Two qubits with XY exchange, and two modes with transverse and quadrature coupling

With Pauli matrices X, Y, Z and untruncated oscillators a and b, in units of a's quantum,
H = 0.5(Z₁ + Z₂) − 0.5(X₁X₂ + Y₁Y₂) + a†a + b†b + (0.5X₁ + 0.25X₂)(a + a†) + [0.6i(Y₁ + Y₂)b† + h.c.].
Bound the ground energy E from below, by sums of squares and by constraints on the ground state's moments.

Bounds are rounded outwards (lower ones down, upper ones up). Gaps and percentages come from the printed numbers, unless stated otherwise.

H is real and commutes with Z₁Z₂(−1)^(a†a + b†b). A Ritz state with up to 16 quanta gives E ≤ −2.24587836, which is S ≈ 1.25 below the uncoupled level at −1.000. Dropping the squares A†A with A = 0.5X₁ + 0.25X₂ + a and A†A with A = 0.6i(Y₁ + Y₂) + b leaves −1.0325 + 0.5(Z₁ + Z₂) − 0.75X₁X₂ − 1.22Y₁Y₂, so E ≥ −3.0025, a gap of 0.61 S.

Any other squares A†A may be dropped too, if what remains acts on the qubits alone. Letting A combine a, a†, b, b† and qubit operators of the same symmetry gives −2.4125, closing 78% of that gap. Further terms in A, the best pair first, with the runners-up in brackets:
Z₁Z₂b and Z₁Z₂b†: −2.3389, 88% closed (in their place, the pair with X₁X₂b would reach about −2.3548 and that with Z₁b −2.3556).
Z₂a and Z₂a†: −2.2969, 93% closed (in their place, the pair with Z₁a would reach about −2.2973 and that with Z₁Z₂a −2.3044).
Z₁Z₂a and Z₁Z₂a†: −2.2860, 95% closed (in their place, the pair with Y₁Y₂b would reach about −2.2885 and that with X₁X₂b −2.2886).
X₁X₂b and X₁X₂b†: −2.2831, 95% closed (in their place, the pair with Z₂b would reach about −2.2842 and that with Z₁b −2.2842).
Z₁b and Z₁b†: −2.2744, 96% closed (in their place, the pair with iX₁Y₂b would reach about −2.2770 and that with iY₁X₂b −2.2781).

Pruned and rounded, such a certificate is H = R + Σ Qᵢⱼvᵢ†vⱼ, with Q positive semidefinite and given by its lower triangle:
v = (X₁, iY₁, iY₂, X₁Z₂, iY₁Z₂, b, Z₂a, Z₂a†, Z₁Z₂b, Z₁Z₂b†),
Q = [0.042; −0.087, 0.306; −0.002, 0.116, 0.539; 0.1, −0.319, 0.116, 0.536; −0.049, 0.114, −0.114, −0.198, 0.098; −0.024, 0.265, 0.6, −0.067, −0.068, 0.769; −0.053, −0.118, 0.207, 0.319, −0.08, 0, 0.92; 0.053, −0.118, 0.043, 0.181, −0.08, 0, 0, 0.08; 0.024, −0.054, 0.047, 0.192, −0.051, 0, 0.059, 0.064, 0.154; −0.044, 0.121, −0.047, −0.143, 0.075, 0, −0.064, −0.059, 0, 0.077].
Expanding reproduces H's terms with oscillators, for example:
X₁a: 0.319 + 0.181 = 0.5
X₂a: 0.207 + 0.043 = 0.25
iY₁b: −0.265 − 0.192 − 0.143 = −0.6
iY₂b: −0.6
a†a: 0.92 + 0.08 = 1
b†b: 0.769 + 0.154 + 0.077 = 1
iY₁a: 0.08 − 0.08 = 0
X₁b: −0.024 − 0.051 + 0.075 = 0
X₁Z₂a: −0.053 + 0.053 = 0
iY₁Z₂a: 0.118 − 0.118 = 0
What remains is R = −1.678 − 0.07Z₁ + 0.072Z₂ − 0.732(X₁X₂ + Y₁Y₂) − 0.736Z₁Z₂, whose lowest eigenvalue gives E ≥ −2.416. This short version closes 78% of the first gap.

Allowing every A that is linear in the oscillators is the same as minimizing ⟨H⟩ over moments of degree 2 with all ⟨A†A⟩ ≥ 0, and gives −2.2680. An eigenstate also has ⟨[H, O]⟩ = 0, which that optimum violates. Of the most violated cases, these four gain most, with shares from unrounded bounds:
[H, iY₂b] = 0.6 + 0.6Y₁Y₂ + X₂b − iY₂b + X₁Z₂b − 0.5(Z₂ab + Z₂a†b) has the mean −0.067. Imposed alone, it closes 16% of what is left.
[H, iY₁b] = 0.6 + 0.6Y₁Y₂ + X₁b − iY₁b + Z₁X₂b − Z₁ab − Z₁a†b has the mean −0.064. Imposed alone, it closes 12% of what is left.
[H, iZ₁Y₂b] = 0.6Z₁ − 0.6iX₁Y₂ + X₁b + Z₁X₂b − iZ₁Y₂b + Y₁Y₂ab + Y₁Y₂a†b − 0.5(Z₁Z₂ab + Z₁Z₂a†b) + 1.2i(X₁Y₂b² − X₁Y₂b†b) has the mean −0.034. Imposed alone, it closes under 1% of what is left.
[H, X₁b] = 0.6Z₁ − 0.6iX₁Y₂ − X₁b + iY₁b + iZ₁Y₂b − 1.2(Z₁b² − Z₁b†b) has the mean 0.059. Imposed alone, it closes under 1% of what is left.
A ground state has ⟨O†[H, O]⟩ ≥ 0 as well, since O cannot lower its energy. The cases that limit the fourth moments are
O = a²: ⟨X₁a†²a + 0.5X₂a†²a + 2a†²a²⟩ ≤ 0.
O = ab: ⟨0.6i(Y₁a†b†a + Y₂a†b†a) + 0.5X₁a†b†b + 0.25X₂a†b†b + 2a†b†ab⟩ ≤ 0.
O = b²: ⟨1.2i(Y₁b†²b + Y₂b†²b) + 2b†²b²⟩ ≤ 0.

In the table O runs over the products whose commutator fits the degree, and ⟨Oᵢ†[H, Oⱼ]⟩ is a positive matrix.
constraints | moments | lower bound | gap/S | time
degree 2: squares | 65 | −2.2680 | 0.018 | 20 ms
and [H, O] | 65 | −2.2565 | 0.0085 | 20 ms
and O†[H, O] | 65 | −2.2565 | 0.0085 | 40 ms
degree 4: squares alone | 291 | −2.2680 | 0.018 | 0.3 s
and O†[H, O] for O = a², ab, b² | 291 | −2.2485 | 0.0021 | 0.2 s
and [H, O] | 291 | −2.24670 | 6.6e-4 | 0.3 s
and O†[H, O] | 291 | −2.24587847 | 8.8e-8 | 0.8 s
Squares of degree 4 alone gain nothing, as their quartic terms cannot cancel. The solver's residuals are bounded with the ground state's ‖aᵏψ‖ ≤ 0.75ᵏ and ‖bᵏψ‖ ≤ 1.2ᵏ, which follow from taking those powers for O. Maximizing ⟨H⟩ under the last row's constraints gives E ≤ −2.234 with no trial state.

With ⟨H⟩ held below the Ritz bound, the sixth row encloses these moments of the equal mixture of ground states:
moment | first row's optimum (uncertified) | proved
⟨Z₁⟩ | −0.188 | [−0.207, −0.200]
⟨Z₂⟩ | −0.203 | [−0.220, −0.214]
⟨X₁X₂⟩ | 0.359 | [0.322, 0.333]
⟨Y₁Y₂⟩ | 0.871 | [0.862, 0.866]
⟨X₁a⟩ | −0.196 | [−0.195, −0.191]
⟨X₂a⟩ | −0.162 | [−0.159, −0.154]
⟨iY₁b⟩ | 0.969 | [0.944, 0.952]
⟨iY₂b⟩ | 0.986 | [0.961, 0.969]
⟨a²⟩ | 0.139 | [0.134, 0.138]